Moment hierarchy for the spin-1/2 Heisenberg model on the simplex-decorated CdSO₄ net, J = (1, 1, 1, 1, 1)

Spins 1/2 sit on the infinite CdSO₄ net with every site replaced by a fully connected group of sites, one for each of its bonds. Its 3D cell has eight sites (A1 to A4, B1 to B4), and A2(1,0,0) is A2 shifted by (1,0,0) cells. Each cell's 16 bonds form five symmetry classes:
class 1, J₁ = 1: A1–B1, A1–B2, A2–B1, A2–B2, A3–B3, A3–B4, A4–B3, A4–B4 (making squares)
class 2, J₂ = 1: A1–A2, A3–A4 (making dimers)
class 3, J₃ = 1: B1–B2, B3–B4 (making dimers)
class 4, J₄ = 1: A1–A2(1,0,0), A3–A4(0,−1,0) (making dimers)
class 5, J₅ = 1: B1–B3, B2–B4(0,0,1) (making dimers)
H = Σ J Sᵢ·Sⱼ counts each bond once, with ħ = 1. Bound the ground-state energy per site, e.

Bounds and proved ranges are rounded outwards (lower ends down, upper ends up), and a tiny safety margin can shift even round values. Gaps and percentages come from the printed numbers.

Let c₁, c₂, c₃, c₄, c₅ be the means of ⟨S·S⟩ over each class. Then e = c₁ + 0.25 c₂ + 0.25 c₃ + 0.25 c₄ + 0.25 c₅. Squares give a first bound. Their four-spin terms cancel by S×S = iS, and an unbonded pair is given its extreme S·S.
Let S be A1's spin, and L₁ the sum over B1, B2, L₂ the spin of A2 and L₄ the spin of A2(1,0,0). For U = −2.02 S − 0.37 L₁ − 0.37 L₂ − 0.52 L₄ + iS×(0.77 L₁ + 0.77 L₂ + L₄) and V = 1.01 + S·(0.77 L₁ + 0.77 L₂ + L₄),
  0 ≤ U†·U + V² = 4.0804 + 4.9983 S·L₁ + 4.9983 S·L₂ + 6.1208 S·L₄ + 0.581575 L₁² + 1.16315 L₁·L₂ + 1.5398 L₁·L₄ + 0.581575 L₂² + 1.5398 L₂·L₄ + 1.0204 L₄².
On average S·L₁ = 2c₁, S·L₂ = c₂, S·L₄ = c₄, L₁² = 1.5 + 2c₃, L₁·L₂ = 2c₁, L₁·L₄ ≤ 0.5, L₂² = 0.75, L₂·L₄ ≤ 0.25 and L₄² = 0.75, so 12.3229 c₁ + 4.9983 c₂ + 1.16315 c₃ + 6.1208 c₄ ≥ −233891/32000.
Let S be B1's spin, and L₁ the sum over A1, A2, L₃ the spin of B2 and L₅ the spin of B3. For U = −2.02 S − 0.37 L₁ − 0.37 L₃ − 0.52 L₅ + iS×(0.77 L₁ + 0.77 L₃ + L₅) and V = 1.01 + S·(0.77 L₁ + 0.77 L₃ + L₅),
  0 ≤ U†·U + V² = 4.0804 + 4.9983 S·L₁ + 4.9983 S·L₃ + 6.1208 S·L₅ + 0.581575 L₁² + 1.16315 L₁·L₃ + 1.5398 L₁·L₅ + 0.581575 L₃² + 1.5398 L₃·L₅ + 1.0204 L₅².
On average S·L₁ = 2c₁, S·L₃ = c₃, S·L₅ = c₅, L₁² = 1.5 + 2c₂, L₁·L₃ = 2c₁, L₁·L₅ ≤ 0.5, L₃² = 0.75, L₃·L₅ ≤ 0.25 and L₅² = 0.75, so 12.3229 c₁ + 1.16315 c₂ + 4.9983 c₃ + 6.1208 c₅ ≥ −233891/32000.
Multiplying by 0.04057 and 0.04057 and adding gives e ≥ −0.59306 + R, with the remainder R = 0.00012 c₁ + 0.00003 c₂ + 0.00003 c₃ + 0.00168 c₄ + 0.00168 c₅ (rounded away from zero). Since c₁ ≥ −3/4, c₂ ≥ −3/4, c₃ ≥ −3/4, c₄ ≥ −3/4 and c₅ ≥ −3/4, R ≥ −0.00266. So e ≥ −0.5958.

Any state bounds e from above. These repeat a unit along the given cell vectors, perhaps with commuting or disjoint gates on top, so that interval arithmetic can evaluate them on the infinite lattice.
optimized unit | repeated by | e ≤
eight unentangled spins | (1,0,0) (0,1,0) (0,0,1) | −0.25 + 10⁻⁶
eight spins with 16 commuting gates exp(−iθSᶻSᶻ), one a bond, in local axes | (1,0,0) (0,1,0) (0,0,1) | −0.4203
one 16-site cluster | (1,1,0) (1,−1,0) (0,0,1) | −0.4065
one 16-site cluster joined by four 4-site gates | (1,1,0) (1,−1,0) (0,0,1) | −0.4527

The matrix ⟨P†Q⟩ over any list of operators is positive semidefinite in every state. A ground state averaged over symmetries keeps its energy, so entries can be equated under translations and 16 point operations, and many vanish or coincide by spin symmetries and time reversal. Optimizing over the remaining entries, or moments, is a semidefinite program, whose dual certificate is verified in interval arithmetic. Lists are centred on A1 and B1, with 1 included, and reach is the sum of an operator's sites' distances from the centre, in bonds. For example, with A1, B1, A2 as sites 0 to 2, the matrix's real part, summed over components, includes
P \ Q | S₀ | S₁ | S₂ | iS₀×S₁ | iS₀×S₂
S₀ | 3/4 | c₁ | c₂ | −c₁ | −c₂
S₁ | c₁ | 3/4 | c₁ | c₁ | 0
S₂ | c₂ | c₁ | 3/4 | 0 | c₂
iS₀×S₁ | −c₁ | c₁ | 0 | 3/8 − (1/2)c₁ | (1/2)c₁
iS₀×S₂ | −c₂ | 0 | c₂ | (1/2)c₁ | 3/8 − (1/2)c₂

rung | operators added (how many at each centre) | moments | e ≥ | relative gap to −0.4527 | uncertified c₁, c₂, c₃, c₄, c₅ | seconds
1 | Sᵢ to reach 1 (5+5) | 9 | −0.7501 | 66% | −0.25, −0.25, −0.25, −0.75, −0.75 | <0.1
2 | Sᵢ to reach 4 (41+41) | 152 | −0.7501 | 66% | −0.25, −0.25, −0.25, −0.75, −0.75 | <0.1
3 | Sᵢ·Sⱼ on bonds to reach 4 (16+16) | 202 | −0.6081 | 34% | −0.20, −0.20, −0.20, −0.61, −0.61 | <0.1
4 | Sᵢ×Sⱼ on bonds to reach 6 (37+37) | 477 | −0.5094 | 13% | −0.17, −0.17, −0.17, −0.51, −0.51 | 0.1
5 | rank-2 SᵢSⱼ on bonds to reach 4 (16+16) | 477 | −0.5094 | 13% | −0.17, −0.17, −0.17, −0.51, −0.51 | 0.1
6 | products of spins two steps apart to reach 3 (45+45) | 871 | −0.5089 | 12% | −0.17, −0.17, −0.17, −0.51, −0.51 | 0.3
7 | three-spin products to reach 3 (52+52) | 1353 | −0.4994 | 10% | −0.15, −0.15, −0.15, −0.54, −0.54 | 1
8 | Sᵢ×Sⱼ on bonds to reach 10 (127+127); products of spins two steps apart to reach 4 (81+81); three-spin products to reach 5 (88+88) | 4449 | −0.4945 | 9.2% | −0.15, −0.15, −0.15, −0.54, −0.54 | 26
Rank 2 is the symmetric traceless part of the tensor product, and pairs two steps apart get all three products. Three-spin products live on connected triples, as Sᵢ(Sⱼ·Sₖ) and Sᵢ·(Sⱼ×Sₖ).

Starting from rung 7's −0.4994, each group of operators is either dropped or extended by one shell, and the extensions' gains were used to choose rung 8:
operators | e ≥ if dropped | next reach (how many) | moments | e ≥ if extended
Sᵢ | −0.5019 | 5 (77+77) | 1911 | −0.4993
Sᵢ·Sⱼ on bonds | −0.4994 | 5 (28+28) | 1464 | −0.4994
Sᵢ×Sⱼ on bonds | −0.5055 | 7 (55+55) | 1806 | −0.4957
rank-2 SᵢSⱼ on bonds | −0.4994 | 5 (28+28) | 1464 | −0.4994
products of spins two steps apart | −0.4998 | 4 (81+81) | 1707 | −0.4991
three-spin products | −0.5089 | 4 (76+76) | 1724 | −0.4987
Dropping three-spin products costs most, 0.0095 or 20% of that rung's gap. Of the extensions that were run, that of Sᵢ×Sⱼ on bonds gains most, 0.0037 or 7.9% of that rung's gap. Adding Sᵢ·Sⱼ on bonds gained 0.142 at first, but none of that is lost by dropping them now.

Rung 8 raises the −0.5958 worked out above to −0.4945, with a separate certificate that isn't printed. So −0.4945 ≤ e ≤ −0.4527, which is 0.2027 to 0.2445 below the unentangled state's −0.25. Diagonalizing 16 sites with periods (1,1,0) (1,−1,0) (0,0,1) gives an uncertified −0.5097, which the lower bound rules out for the infinite lattice. Minimizing and maximizing a mean under rung 7 and e ≤ −0.4527 bounds it too.
symmetry-averaged mean | rung 8, uncertified | best trial state | proved range
c₁ | −0.150 | −0.087 | −0.439 to 0.005
c₂ | −0.150 | −0.180 | −0.678 to 0.246
c₃ | −0.150 | −0.178 | not run
c₄ | −0.538 | −0.553 | not run
c₅ | −0.538 | −0.550 | −0.735 to −0.153
S·S on A1–B3 (2 steps) | 0.087 | not run | −0.079 to 0.220
S·S on A1–B1(1,0,0) (2 steps) | 0.087 | not run | −0.079 to 0.220
S·S on A1–B3(1,0,0) (3 steps) | −0.093 | not run | −0.307 to 0.180
S·S on A1–A3 (3 steps) | −0.021 | not run | not run
S·S on A1–A3(1,0,0) (4 steps) | 0.021 | not run | not run

At other values of the spin S, rung 7 and a state with commuting gates, its repeating unit and angles chosen afresh for each row, give these bounds, beside the rung's uncertified means, all divided by S²:
S | e/S² ≥ | e/S² ≤ | relative gap | c₁ | c₂ | c₃ | c₄ | c₅ | S·S on A1–B3
1 | −1.5184 | −1.3165 | 15% | −0.49 | −0.49 | −0.49 | −1.55 | −1.55 | 0.34
3/2 | −1.3469 | −1.2059 | 12% | −0.44 | −0.44 | −0.44 | −1.36 | −1.36 | 0.34
2 | −1.2606 | −1.1524 | 9.4% | −0.42 | −0.42 | −0.42 | −1.27 | −1.27 | 0.34
5/2 | −1.2087 | −1.1209 | 7.8% | −0.40 | −0.40 | −0.40 | −1.21 | −1.21 | 0.34
3 | −1.1741 | −1.1002 | 6.7% | −0.39 | −0.39 | −0.39 | −1.18 | −1.18 | 0.34